Closed-walk bounds for the Γ-matrix Kitaev model on the pendant-spin martini lattice, K = (1, 3, 3, 2)

Spins 3/2, each with five anticommuting Hermitian matrices Γ that square to 1, sit on the infinite martini lattice with one extra site hanging from every site. Its 2D cell has eight sites (A1 to A3, B, C1 to C3, D), and B(0,−1) is B shifted by (0,−1) cells. Each cell's ten bonds form four symmetry classes:
class 1, K₁ = 1: A1–A2, A1–A3, A2–A3 (making triangles)
class 2, K₂ = 3: A1–B(0,−1), A2–B(−1,0), A3–B (making three-arm stars)
class 3, K₃ = 3: A1–C1, A2–C2, A3–C3 (to the pendant sites, making dimers)
class 4, K₄ = 2: B–D (to the pendant sites, making dimers)
A site uses a different Γ for each of its bonds in H = Σ K ΓᵢΓⱼ. Bound the ground-state energy per site, e, without assuming a flux sector.

Bounds are rounded outwards (lower ones down, upper ones up). Gaps come from the printed bounds.

Kitaev's mapping turns H into free Majorana fermions with conserved bond signs uᵢⱼ = −uⱼᵢ = ±1. For the best signs, e = −⟨|ε|⟩/2, averaged over the eigenvalues ε of Mᵢⱼ = iKuᵢⱼ. Row sums show |ε| ≤ 11. The moments μₙ = ⟨εⁿ⟩ count closed walks, and odd loops cancel against their reverses. Let w₁, w₂ be the mean product of iu around these loops, from −1 (π flux) to 1:
w₁: A1–A2–A3–B–A2(1,0)–A1(1,0)–B(1,−1)–A3(1,−1)–A2(1,−1)–B(0,−1), three decagons a cell
w₂: A1–A2–A3–B–A2(1,0)–A3(1,0)–A1(1,0)–B(1,−1)–A3(1,−1)–A1(1,−1)–A2(1,−1)–B(0,−1), one dodecagon a cell
With ΣK² = 20 at A1, 31 at B, 9 at C1 and 4 at D,
  μ₂ = 61/4
  μ₄ = 1915/4
  μ₆ = 74449/4
  μ₈ = 3101827/4
  μ₁₀ = 132860221/4 + (10935/2)w₁
  μ₁₂ = 5778563779/4 + 1141614w₁ + 2187w₂
  μ₁₄ = 254122458889/4 + (280200627/2)w₁ + 535815w₂

Cauchy–Schwarz gives e ≥ −√μ₂/2 ≥ −1.9526. An even polynomial that touches t = |ε| from above at 5/2 and 13/2 uses more:
  1643525 + 386364t² − 7248t⁴ + 64t⁶ − 1516320t = (2t − 5)²(2t − 13)²(389 + 72t + 4t²) ≥ 0.
Averaging gives 1516320⟨|ε|⟩ ≤ 5256780 for any flux. So e ≥ −87613/50544 > −1.7335.

For a trial sector, take u = 1 along each bond as listed, but −1 on A2–B(−1,0), repeated in every cell. Then w₁ = 1 and w₂ = −1, and this sector has μ₄ = 1915/4 and μ₆ = 74449/4. Hölder's inequality gives e ≤ −√(μ₂³/μ₄)/2 ≤ −1.3608, and polynomials under |ε| of degree 8, 12, 16, 20 and 60 give −1.5799, −1.6142, −1.6390, −1.6493 and −1.6767. An uncertified band sum is −1.6768.

Any even polynomial above |ε| on [0, 11] bounds e from below once every loop is given its worst flux. A linear program picks one of each degree, and Sturm's theorem checks it. The last two columns describe the uncertified optimum, and like the gap they use the loop relations.
degree | loop types | e ≥ | with loop relations | relative gap to −1.6767 | touches at t | w₁, w₂
2 | 0 | −1.9526 | −1.9526 | 16% | 3.9 | –
4 | 0 | −1.8772 | −1.8772 | 12% | 3.6, 11.0 | –
6 | 0 | −1.7321 | −1.7321 | 3.3% | 2.3, 6.4 | –
8 | 0 | −1.7268 | −1.7268 | 3.0% | 2.3, 6.3, 11.0 | –
10 | 1 | −1.7015 | −1.7015 | 1.5% | 1.8, 4.2, 6.6 | 1
12 | 2 | −1.6982 | −1.6982 | 1.3% | 1.7, 4.0, 6.6, 11.0 | 1, −1
14 | 2 | −1.6847 | −1.6847 | 0.48% | 1.3, 3.3, 6.1, 6.9 | 1, 1
16 | 5 | −1.6840 | −1.6840 | 0.44% | 1.3, 3.3, 6.1, 6.8 | 1, 1
18 | 13 | −1.6802 | −1.6801 | 0.20% | 1.1, 3.0, 4.5, 6.3, 6.9 | 1, −1
20 | 23 | −1.6797 | −1.6796 | 0.17% | 1.1, 3.0, 4.3, 6.3, 6.9 | 1, −1
The 423 loop relations at degree 20 are among the linear inequalities that follow when two loops' signs fix that of a third.

The best lower bound is the table's entry for degree 20 with loop relations, from a separate polynomial that isn't printed. So −1.6796 ≤ e ≤ −1.6767. The 0.0029 between the bounds is too wide for this energy argument to fix the sign of w₁ or w₂.